Weighted clusters for the spin-1/2 Heisenberg model on the lonsdaleite lattice, J = (1, 1)

Spins 1/2 sit on the infinite lonsdaleite lattice (hexagonal diamond). Its 3D cell has four sites (A1 to A4), and A2(−1,0,0) is A2 shifted by (−1,0,0) cells. Each cell's eight bonds form two symmetry classes:
class 1, J₁ = 1: A1–A2, A1–A2(−1,0,0), A1–A2(0,1,0), A3–A4, A3–A4(−1,0,0), A3–A4(0,1,0) (making sheets)
class 2, J₂ = 1: A1–A3, A2–A4(0,0,−1) (making dimers)
H = Σ J Sᵢ·Sⱼ counts each bond once, with ħ = 1. Bound the ground-state energy per site, e.

Bounds are rounded outwards (lower ones down, upper ones up), and a tiny safety margin can shift even round values. Unless stated otherwise, gaps and percentages come from the printed numbers.

Let c₁, c₂ be the means of ⟨S·S⟩ over each class. Then e = 1.5 c₁ + 0.5 c₂. Adding angular momenta shows 3c₁ + c₂ ≥ −3/2 on a four-arm star (A1, A2, A3, A2(−1,0,0), A2(0,1,0)). Multiplying by 0.5 gives e ≥ −0.7500.

Any state bounds e from above. These repeat a unit along the given cell vectors, perhaps with commuting or disjoint gates on top, so that interval arithmetic can evaluate them on the infinite lattice.
optimized unit | repeated by | e ≤
four unentangled spins | (1,0,0) (0,1,0) (0,0,1) | −0.5 + 10⁻⁶
four spins with 8 commuting gates exp(−iθSᶻSᶻ), one a bond, in local axes | (1,0,0) (0,1,0) (0,0,1) | −0.6394
one 12-site cluster | (2,1,0) (1,2,0) (0,0,1) | −0.5988
one 12-site cluster joined by three 4-site gates | (2,1,0) (1,2,0) (0,0,1) | −0.6510

For Anderson's cluster bound, spread one cell's total couplings, 6 for c₁ and 2 for c₂, over the matching terms in a cluster, to make an operator W. Averaged over its symmetry copies, ⟨W⟩ = 4e in the ground state, so e ≥ λ/4 for its lowest eigenvalue λ. The weights can be tuned, and other terms added with weights that cancel over equivalent places, since neither changes that average. These are six of 44 clusters tried with tuned weights, each the best trade-off of bound and simplicity in its size range, except IV, picked as a weaker contrast:
I, A1 with its four neighbours: A1, A3, A2, A2(−1,0,0), A2(0,1,0)
II, a class-2 bond with its six neighbours: A1, A3, A2, A4, A2(−1,0,0), A2(0,1,0), A4(−1,0,0), A4(0,1,0)
III, A1 with its four neighbours and six further sites: A1, A2, A3, A2(−1,0,0), A2(0,1,0), A1(1,1,0), A1(−1,−1,0), A4(−1,0,−1), A4(0,1,−1), A1(−1,0,0), A1(0,1,0)
IV, a class-1 hexagon with six of its twelve neighbours: A1, A2, A1(1,0,0), A2(1,1,0), A1(1,1,0), A2(0,1,0), A3, A3(1,0,0), A4(0,0,−1), A3(1,1,0), A4(0,1,−1), A4(1,1,−1)
V, A1 with its four neighbours and eight further sites: A1, A2, A3, A2(−1,0,0), A2(0,1,0), A1(1,1,0), A1(−1,−1,0), A4(−1,0,−1), A4(0,1,−1), A4(−1,0,0), A4(0,1,0), A1(−1,0,0), A1(0,1,0)
VI, A1 with its four neighbours and nine further sites: A1, A2, A3, A2(−1,0,0), A2(0,1,0), A4(0,0,−1), A1(1,1,0), A1(−1,−1,0), A4(−1,0,−1), A4(0,1,−1), A4(−1,0,0), A4(0,1,0), A1(−1,0,0), A1(0,1,0)

The table has certified lower bounds on e, with the number of free weights in brackets. The gap is from a row's best bound to the best trial state's energy, relative to that energy's magnitude, 0.6510.
cluster | sites | bonds by class | equal weights | tuned weights | added pair terms | added four-site terms | gap | seconds
I | 5 | 3+1 | −0.7501 | none free | none free | none free | 15% | <0.1
II | 8 | 6+1 | −0.7501 | none free | none free | none free | 15% | <0.1
III | 11 | 7+3 | −0.7552 | −0.7260 (4) | −0.6958 (19) | −0.6931 (174) | 6.5% | 20
IV | 12 | 6+6 | −0.7852 | none free | −0.7829 (1) | −0.7826 (3) | 20% | 0.3
V | 13 | 9+3 | −0.7665 | −0.7182 (5) | −0.6861 (27) | not run | 5.4% | 2
VI | 14 | 9+4 | −0.7748 | −0.7155 (6) | −0.6858 (35) | not run | 5.3% | 5
On VI, tuned weights close 48% of the gap from −0.7748 and added pair terms 24%. The 11 sites of III beat the 12 of IV by 0.0895.

Number the sites of VI from 1 to 14. Each row's terms share its weight evenly.
for | terms | equal weight | mean in a ground state of that W | tuned weight
c₁ | 1–2 | 2/3 | −0.373 | 0.9
c₁ | 1–4, 1–5 | 4/3 | −0.273 | 2.9
c₁ | 3–11, 3–12 | 4/3 | −0.480 | 0.4
c₁ | 4–8, 5–7 | 4/3 | −0.421 | 0.9
c₁ | 4–13, 5–14 | 4/3 | −0.421 | 0.9
c₂ | 1–3 | 0.5 | −0.211 | 1
c₂ | 2–6 | 0.5 | −0.574 | 0.1
c₂ | 4–9, 5–10 | 1 | −0.331 | 0.9
Equal weights let c₁ be −0.480 on 3–11 but −0.273 on the equivalent 1–4. Tuning gives these two terms the weights 0.20 and 1.5, and both means become −0.361 in a mixture of the tuned W's lowest states. For total Sᶻ = 1, 2, 3, 4, 5, W's lowest levels are −2.8628, −2.8628, −2.8628, −2.5615, −2.0409, and no other sector goes below the least of them. With these rounded weights, interval Cholesky factorization proves W ≥ −2.8628, so e ≥ −0.7157. The table's −0.7155 comes from a separate certificate, with the weights tuned to seven decimals.

That optimum still tells apart operators that the lattice makes equivalent. Added terms equalize the sets (a), (b) and (c) in turn, each the best of up to four tried, using 17 of the 29 further free weights.
set | added terms | mean just before its turn | weight
(a) | S·S on 1–6 | 0.175 | −0.129
(a) | S·S on 1–9, 1–10 | 0.197 | 0.325
(a) | S·S on 1–11, 1–12 | 0.182 | −1.441
(a) | S·S on 2–3 | 0.230 | 0.103
(a) | S·S on 3–4, 3–5 | 0.207 | 0.154
(a) | S·S on 7–10, 8–9 | 0.250 | 0.442
(a) | S·S on 7–12, 8–11 | 0.230 | 0.052
(a) | S·S on 9–13, 10–14 | 0.250 | 0.442
(a) | S·S on 11–13, 12–14 | 0.230 | 0.052
(b) | S·S on 1–7, 1–8 | 0.201 | 0.331
(b) | S·S on 1–13, 1–14 | 0.201 | 0.33
(b) | S·S on 2–4, 2–5 | 0.220 | 0.172
(b) | S·S on 4–5 | 0.188 | −1.518
(b) | S·S on 6–9, 6–10 | 0.224 | 0.04
(b) | S·S on 7–14, 8–13 | 0.250 | 0.439
(b) | S·S on 9–10 | 0.216 | 0.009
(b) | S·S on 11–12 | 0.245 | 0.195
(b) | S·S on 13–14 | 0.216 | 0.002
(c) | S·S on 2–11, 2–12 | −0.280 | −0.221
(c) | S·S on 4–12, 5–11 | −0.193 | 0.221
The eight earlier weights are now 0.545, 2.41, −0.059, 1.552, 1.552, 0.436, −0.003, 1.567. With this rounding, W ≥ −2.7578, so e ≥ −0.6895, a gain of 0.0262. With unrounded weights, the three steps bring 62%, 29% and 9% of the gain. The table's −0.6858 comes from a separate certificate, with all 35 free weights tuned to seven decimals.

The best lower bound is the table's entry for VI with added pair terms, whose certificate isn't printed. So −0.6858 ≤ e ≤ −0.6510, which is 0.1510 to 0.1858 below the unentangled state's −0.5. Quantum Monte Carlo on 1024 sites at temperature 1/40 gives an uncertified −0.6559 ± 0.0001, 86% of the way from the lower bound to the upper.
uncertified mean | optimum of cluster VI | best trial state | difference × coefficient in e
c₁ | −0.3417 | −0.3251 | 0.0249
c₂ | −0.3463 | −0.3269 | 0.0097
The last column adds up to 0.0346, which differs from cluster VI's gap of 0.0348 owing to rounding.

Retuning cluster V, without added terms, at other values of J₂ gives these bounds, beside its uncertified means:
J₂ | e ≥ | c₁ | c₂
0.25 | −0.6163 | −0.40 | −0.18
0.5 | −0.6428 | −0.39 | −0.24
0.75 | −0.6769 | −0.38 | −0.30
1.25 | −0.7663 | −0.34 | −0.41
1.5 | −0.8207 | −0.32 | −0.46
2 | −0.9463 | −0.27 | −0.54
Used as a trial state at another J₂, the original ground state has energy e + (0.5 c₂)(J₂ − 1), which can't be below that row's bound. Since e ≤ −0.6510, J₂ = 2 gives c₂ ≥ (−0.9463 + 0.6510)/0.5 ≥ −0.591 and J₂ = 0.25 gives c₂ ≤ (−0.6163 + 0.6510)/(−0.375) ≤ −0.092.